Lower bounds from smaller clusters, for charges (+2, +2, −1, −1, −2) of masses (2, 1.5, 1.5, 1.5, 1) in a plane

Five point charges move in a continuous plane, with H = Σ pᵢ²/2mᵢ + Σᵢ<ⱼ qᵢqⱼ/rᵢⱼ and ħ = 1. Particles 1 to 5 have charges +2, +2, −1, −1, −2 and masses 2, 1.5, 1.5, 1.5, 1. E is the bottom of the spectrum, at zero total momentum, with identical particles symmetric in space. Labels such as 13 name groups of particles. Bound E by splitting H.

Bounds are rounded outwards (lower ones down, upper ones up). Gaps, and percentages of them, come from the printed numbers.

If H is split into pieces, E is at least the sum of their ground energies. An attraction −g/r with kinetic energy νk²/2, where the momentum k is conjugate to the separation, has the ground energy −2g²/ν. An isolated pair has ν = 1/mᵢ + 1/mⱼ:
attracting pairs | g | ν | energy alone
13, 14 | 2 | 7/6 | −48/7
15 | 4 | 1.5 | −64/3
23, 24 | 2 | 4/3 | −6
25 | 4 | 5/3 | −19.2

Drop the repulsions (12, 34, 35, 45) and divide each particle's kinetic energy equally among its attractions. Rounded down, the pairs get ν₁₃ = ν₁₄ = 0.5; ν₁₅ = 2/3; ν₂₃ = ν₂₄ = 5/9; ν₂₅ = 13/18, so E ≥ −2[2 × 4/0.5 + 16/(2/3) + 2 × 4/(5/9) + 16/(13/18)] ≥ −153.11. Better, particle 1 gives 0.19 to 13, 0.19 to 14 and 0.62 to 15; 2 gives 0.17 to 23, 0.17 to 24 and 0.66 to 25; 3 gives 0.51 to 13 and 0.49 to 23; 4 gives 0.51 to 14 and 0.49 to 24; 5 gives 0.57 to 15 and 0.43 to 25. Then ν₁₃ = ν₁₄ = 0.435; ν₁₅ = 0.88; ν₂₃ = ν₂₄ = 0.44; ν₂₅ = 0.87, and E ≥ −2[2 × 4/0.435 + 16/0.88 + 2 × 4/0.44 + 16/0.87] ≥ −146.30.

At zero total momentum p₁ can be eliminated, and any combination Σcₙpₙ with cⱼ − cᵢ = 1 (and c₁ = 0) is conjugate to the separation of i and j. A semidefinite program picks
k₁₃ = 0.371p₂ + p₃ + 0.286p₄ + 0.246p₅, ν₁₃ = 0.692
k₁₄ = 0.371p₂ + 0.286p₃ + p₄ + 0.246p₅, ν₁₄ = 0.692
k₁₅ = 0.519p₂ + 0.346p₃ + 0.346p₄ + p₅, ν₁₅ = 1.168
k₂₃ = −0.42p₂ + 0.58p₃ − 0.079p₄ − 0.114p₅, ν₂₃ = 0.72
k₂₄ = −0.42p₂ − 0.079p₃ + 0.58p₄ − 0.114p₅, ν₂₄ = 0.72
k₂₅ = −0.572p₂ − 0.156p₃ − 0.156p₄ + 0.428p₅, ν₂₅ = 1.237
To three decimals, Σνk² is 1.164p₂² + 1.165p₃² + 1.165p₄² + 1.497p₅² + 0.998p₂·p₃ + 0.998p₂·p₄ + 0.997p₂·p₅ + p₃·p₄ + 0.999p₃·p₅ + 0.999p₄·p₅, and twice the kinetic energy is 1.167p₂² + 1.167p₃² + 1.167p₄² + 1.5p₅² + p₂·p₃ + p₂·p₄ + p₂·p₅ + p₃·p₄ + p₃·p₅ + p₄·p₅. Unrounded, the latter minus the former is positive semidefinite. So E ≥ −2[2 × 4/0.692 + 16/1.168 + 2 × 4/0.72 + 16/1.237] ≥ −98.61.

A triple can also keep part of a repulsion. Each takes a positive part of the kinetic form, which fixes its three ν (rounded here, with their shares of the isolated values; the rest of each is spent in triples that lack that pair). Its energy is at least inf (hφ)/φ for its Hamiltonian h and any φ > 0 (Barta). Here log φ is a polynomial of 255 terms in compactified distances, and Bernstein expansions verify the infimum. With optimized shares:
134: potential −0.34/r₁₃ − 0.34/r₁₄ + 0.42/r₃₄, with ν₁₃ = 0.1465 (13%), ν₁₄ = 0.1465 (13%), ν₃₄ = 0.0409 (3.1%). Its pair 13 alone would have −1.578, and the triple is above −1.668.
135 (and likewise 145): potential −1.14/r₁₃ − 0.78/r₁₅ + 1.12/r₃₅, with ν₁₃ = 0.4976 (43%), ν₁₅ = 0.2701 (18%), ν₃₅ = 0.1322 (7.9%). Its pair 13 alone would have −5.223, and the triple is above −5.491, by a smaller φ of 107 terms.
234: potential −0.5/r₂₃ − 0.5/r₂₄ + 0.58/r₃₄, with ν₂₃ = 0.2372 (18%), ν₂₄ = 0.2372 (18%), ν₃₄ = 0.0535 (4.0%). Its pair 23 alone would have −2.108, and the triple is above −2.336.
235 (and likewise 245): potential −0.94/r₂₃ − 0.62/r₂₅ + 0.88/r₃₅, with ν₂₃ = 0.4485 (34%), ν₂₅ = 0.2436 (15%), ν₃₅ = 0.0926 (5.6%). Its pair 23 alone would have −3.940, and the triple is above −4.005.
123 (and likewise 124): potential −0.52/r₁₃ − 0.56/r₂₃ + 0.48/r₁₂, with ν₁₃ = 0.2925 (25%), ν₂₃ = 0.3263 (24%), ν₁₂ = 0.0206 (1.8%). Its pair 23 alone would have −1.922, and the triple is above −2.604.
125: potential −2.44/r₁₅ − 2.76/r₂₅ + 3.04/r₁₂, with ν₁₅ = 0.9054 (60%), ν₂₅ = 1.0855 (65%), ν₁₂ = 0.1670 (14%). Its pair 25 alone would have −14.04, and the triple is above −15.292.
So E ≥ −1.668 − 2 × 5.491 − 2.336 − 2 × 4.005 − 2 × 2.604 − 15.292 ≥ −43.50.

From above, 300 correlated Gaussians give E ≤ −33.63, in ball arithmetic. Relative to that energy:
pieces | E ≥ | gap | seconds
pairs, equal shares | −153.11 | 355% | –
pairs, tuned shares | −146.30 | 335% | –
pairs, mixed momenta | −98.61 | 193% | 0.04
triples | −43.50 | 29% | 420
Thus −43.50 ≤ E ≤ −33.63, from the row for triples. Triples close 85% of the gap that pairs leave.

The rest is uncertified. The triples' own trial energies add up to −42.51, so up to about 10% of their gap comes from bounding them, and the rest from the splitting. With the repulsions dropped, the best triples would give about −93.8. In the Gaussian state the repulsion is 15.1 (12), 3.16 (34) and 14.3 (35, 45), or 50% of the pairs' gap of 64.98. Each triple's mean in that state exceeds its bound. The last column is the loss, relative to |E|, of the best splitting without that triple and its copies.
triple | mean | excess, over all copies | loss without it
134 | −1.003 | 0.665 | under 0.5%
135 (×2) | −4.020 | 2.942 | 9.4%
234 | −1.415 | 0.921 | 0.54%
235 (×2) | −2.803 | 2.404 | 7.0%
123 (×2) | −1.902 | 1.404 | 3.7%
125 | −13.768 | 1.524 | 32%

The relaxations' optimal ⟨1/r⟩, beside the Gaussian state's:
pairs | coupling | pairs' optimum | triples' optimum | Gaussians
12 | +4 | dropped | 3.2 | 3.77
13, 14 | −2 | 11.6 | 6.3 | 4.90
15 | −4 | 13.7 | 7.9 | 8.29
23, 24 | −2 | 11.1 | 6.0 | 4.78
25 | −4 | 12.9 | 7.3 | 6.98
34 | +1 | dropped | 2.4 | 3.16
35, 45 | +2 | dropped | 2.7 | 3.58